From D towards DQG, one inequality at a time: AsH⁻, (7e, 5o)

The bond length is set to 1.55 Å. H is the Coulomb Hamiltonian of 7 electrons in the 5 natural orbitals of a ²B₁ CASSCF/cc-pVDZ solution, with 14 inner orbitals (7 a₁, 1 a₂, 3 b₁, 3 b₂) kept full. This finite model is defined by its integrals in double precision, and its lower bounds say nothing about the continuum.

Orbitals (C2v labels; main atomic weights):
1 (b₂): As 4pπ
2 (a₁): As 4sσ
3 (a₁): σ; H 1s 50%, As 4p 49%
4 (b₁): As 4pπ
5 (a₁): σ*; As 4p 48%, H 1s 43%

The determinant Φ with occupations |22210⟩ and unpaired spins up lies at −2234.7059 hartree. E is H's lowest doublet eigenvalue, in millihartree (mEh) from there, and −E will be called the correlation energy. Starting from the D lower bound, how much does each short violated inequality of type Q or G buy?

Energy bounds are rounded outwards (lower ones down, upper ones up). The gaps and percentages that follow come from the printed numbers, and are rounded up where marked ≤.

⟨H⟩ is linear in the one- and two-electron density matrices (the moments), so its minimum under conditions that every state obeys is a lower bound, here certified in interval arithmetic. The minimizing moments are called the optimum. With annihilators a, occupations n = a†a and their total N, ⟨B†B⟩ ≥ 0 for any linear combination B of monomials aa (D), a†a† (Q) or a†a (G). With S_z = S = 1/2, the sum rules are ⟨X(N↑ − 4)⟩ = ⟨X(N↓ − 3)⟩ = ⟨XS₊⟩ = 0 for X = 1 or a†a.

Full CI (10 ²B₁ functions) gives a state Ψ with the leading weights |22210⟩ 0.983, |22012⟩ 0.014, |21211⟩ 0.0013, |22111⟩ 0.00069, |20212⟩ 0.00052, |02212⟩ 0.00024 and occupations 2.000, 1.998, 1.971, 1.000, 0.032. Ψ proves E ≤ −17.9276 and is numerically exact, so a lower bound's gap to that is its own slack. D gives E ≥ −2379.0, a gap of 13170% of the correlation energy, and DQG gives E ≥ −17.9277 (≤ 0.00056%, in 0.2 s). Each step below finds a few monomials that expose a violation in the last optimum, imposes the condition on all their combinations (a small block of its matrix), and minimizes again. Progress is given as a share of the way from D to DQG. Moments are uncertified, and those of the D optimum include the occupations 0.015, 3.239, 3.431, 0.012, 0.303.

Step 1. The optimum violates G on orbitals 2 [As 4sσ] and 3 [σ]. For B = a†₃↑a₂↑, B†B = n₂↑(1−n₃↑) = n₂↑ − n₂↑n₃↑ has the mean 0.014 in Ψ, but −3.605 in that optimum. Then E ≥ −1749.3, up by 629.7, and 27% of the way.

Step 2. The optimum violates G on orbitals 1 [As 4pπ] and 2 [As 4sσ]. For B = a†₂↑a₁↑, B†B = n₁↑(1−n₂↑) = n₁↑ − n₁↑n₂↑ has the mean 0.001 in Ψ, but −1.522 in that optimum. Then E ≥ −1725.5, up by 23.8, and 28% of the way.

Step 3. The optimum violates G on orbitals 2 [As 4sσ] and 4 [As 4pπ]. For B = a†₂↑a₄↑, B†B = (1−n₂↑)n₄↑ = n₄↑ − n₂↑n₄↑ has the mean 0.001 in Ψ, but −1.751 in that optimum. Then E ≥ −1629.0, up by 96.5, and 32% of the way.

Step 4. The optimum violates G on orbitals 2 [As 4sσ], 3 [σ] and 5 [σ*]. Take B₁ = a†₅↑a₂↓ and B₂ = a†₃↑a₂↓.
rounded mean of | Ψ | after step 3
B₁†B₁ = n₂↓(1−n₅↑) = n₂↓ − n₂↓n₅↑ | 0.983 | −0.381
B₂†B₂ = n₂↓(1−n₃↑) = n₂↓ − n₂↓n₃↑ | 0.014 | −0.548
B₁†B₂ = −n₂↓a†₃↑a₅↑ | 0.012 | −1.613
The last column's −0.548 for B₂ is already impossible, and the cross term makes it worse. For B = B₁ + B₂, ⟨B†B⟩ = −0.381 − 0.548 − 2×1.613 = −4.155, against 1.021 in Ψ. Then E ≥ −1491.3, up by 137.7, and 38% of the way.

Step 5. The optimum violates G on orbitals 2 [As 4sσ] and 3 [σ]. Take B₁ = a†₃↓a₂↑ and B₂ = a†₂↓a₃↑.
rounded mean of | Ψ | after step 4
B₁†B₁ = n₂↑(1−n₃↓) = n₂↑ − n₂↑n₃↓ | 0.015 | −0.096
B₂†B₂ = (1−n₂↓)n₃↑ = n₃↑ − n₂↓n₃↑ | 0.002 | −0.257
B₁†B₂ = a†₂↑a₃↓a†₂↓a₃↑ = −a†₂↑a†₂↓a₃↓a₃↑ | −0.003 | 1.825
The last column's −0.257 for B₂ is already impossible, and the cross term makes it worse. For B = B₁ − B₂, ⟨B†B⟩ = −0.096 − 0.257 − 2×1.825 = −4.003, against 0.023 in Ψ. Then E ≥ −1302.0, up by 189.3, and 46% of the way.

Step 6. The optimum violates G on orbital 2 [As 4sσ]. For B = a†₂↓a₂↑, B†B = n₂↑(1−n₂↓) = n₂↑ − n₂↑n₂↓ has the mean 0.001 in Ψ, but −1.000 in that optimum. Then E ≥ −1195.2, up by 106.8, and 50% of the way.

Step 7. The optimum violates G on orbitals 2 [As 4sσ] and 5 [σ*]. For B = a†₂↑a₅↑, B†B = (1−n₂↑)n₅↑ = n₅↑ − n₂↑n₅↑ has the mean 0.001 in Ψ, but −1.106 in that optimum. Then E ≥ −1090.7, up by 104.5, and 55% of the way.

Step 8. The optimum violates G on orbitals 1 [As 4pπ], 2 [As 4sσ] and 3 [σ]. Take B₁ = n₁↑ and B₂ = a†₂↓a₃↓.
rounded mean of | Ψ | after step 7
B₁†B₁ = n₁↑ | 1.000 | 1.198
B₂†B₂ = (1−n₂↓)n₃↓ = n₃↓ − n₂↓n₃↓ | 0.002 | −0.253
B₁†B₂ = n₁↑a†₂↓a₃↓ | 0.000 | −1.496
The last column's −0.253 for B₂ is already impossible, and the cross term makes it worse. For B = B₁ + B₂, ⟨B†B⟩ = 1.198 − 0.253 − 2×1.496 = −2.047, against 1.002 in Ψ. Then E ≥ −1077.4, up by 13.3, and 55% of the way.

Step 9. The optimum violates G on orbitals 2 [As 4sσ], 3 [σ] and 4 [As 4pπ]. Take B₁ = a†₃↓a₄↑ and B₂ = a†₂↓a₄↑.
rounded mean of | Ψ | after step 8
B₁†B₁ = (1−n₃↓)n₄↑ = n₄↑ − n₃↓n₄↑ | 0.014 | −0.234
B₂†B₂ = (1−n₂↓)n₄↑ = n₄↑ − n₂↓n₄↑ | 0.001 | −0.479
B₁†B₂ = −n₄↑a†₂↓a₃↓ | 0.000 | 1.458
The last column's −0.479 for B₂ is already impossible, and the cross term makes it worse. For B = B₁ − B₂, ⟨B†B⟩ = −0.234 − 0.479 − 2×1.458 = −3.629, against 0.015 in Ψ. Then E ≥ −1027.2, up by 50.2, and 57% of the way.

Step 10. The optimum violates Q on orbitals 2 [As 4sσ] and 3 [σ]. Take B₁ = a†₃↑a†₃↓ and B₂ = a†₂↑a†₃↓.
rounded mean of | Ψ | after step 9
B₁†B₁ = (1−n₃↑)(1−n₃↓) = 1 − n₃↑ − n₃↓ + n₃↑n₃↓ | 0.014 | −0.169
B₂†B₂ = (1−n₂↑)(1−n₃↓) = 1 − n₂↑ − n₃↓ + n₂↑n₃↓ | 0.000 | −0.177
B₁†B₂ = −(1 − n₃↓)a†₂↑a₃↑ | 0.000 | 0.875
The last column's −0.177 for B₂ is already impossible, and the cross term makes it worse. For B = B₁ − B₂, ⟨B†B⟩ = −0.169 − 0.177 − 2×0.875 = −2.096, against 0.014 in Ψ. Then E ≥ −945.9, up by 81.3, and 61% of the way.

Some later steps, taken in the same way:
step | type | the block's lowest eigenvalue | E ≥ | of the way | gap over −E
15 | G | −0.87 | −738.6 | 69% | 4020%
20 | G | −0.62 | −545.9 | 78% | 2945%
30 | G | −0.48 | −335.9 | 87% | 1774%
40 | G | −0.48 | −209.8 | 92% | 1070%

At step 10, withdrawing the block of step 1, 2, 3, 4, 5, 6, 7, 8, 9 or 10 would cost 396.6, 399.1, 386.0, 65.5, 37.3, 49.7, 136.2, 77.9, 41.6 or 81.3 mEh. After step 40, the whole matrices still have an eigenvalue of −0.51 in Q and −1.0 in G.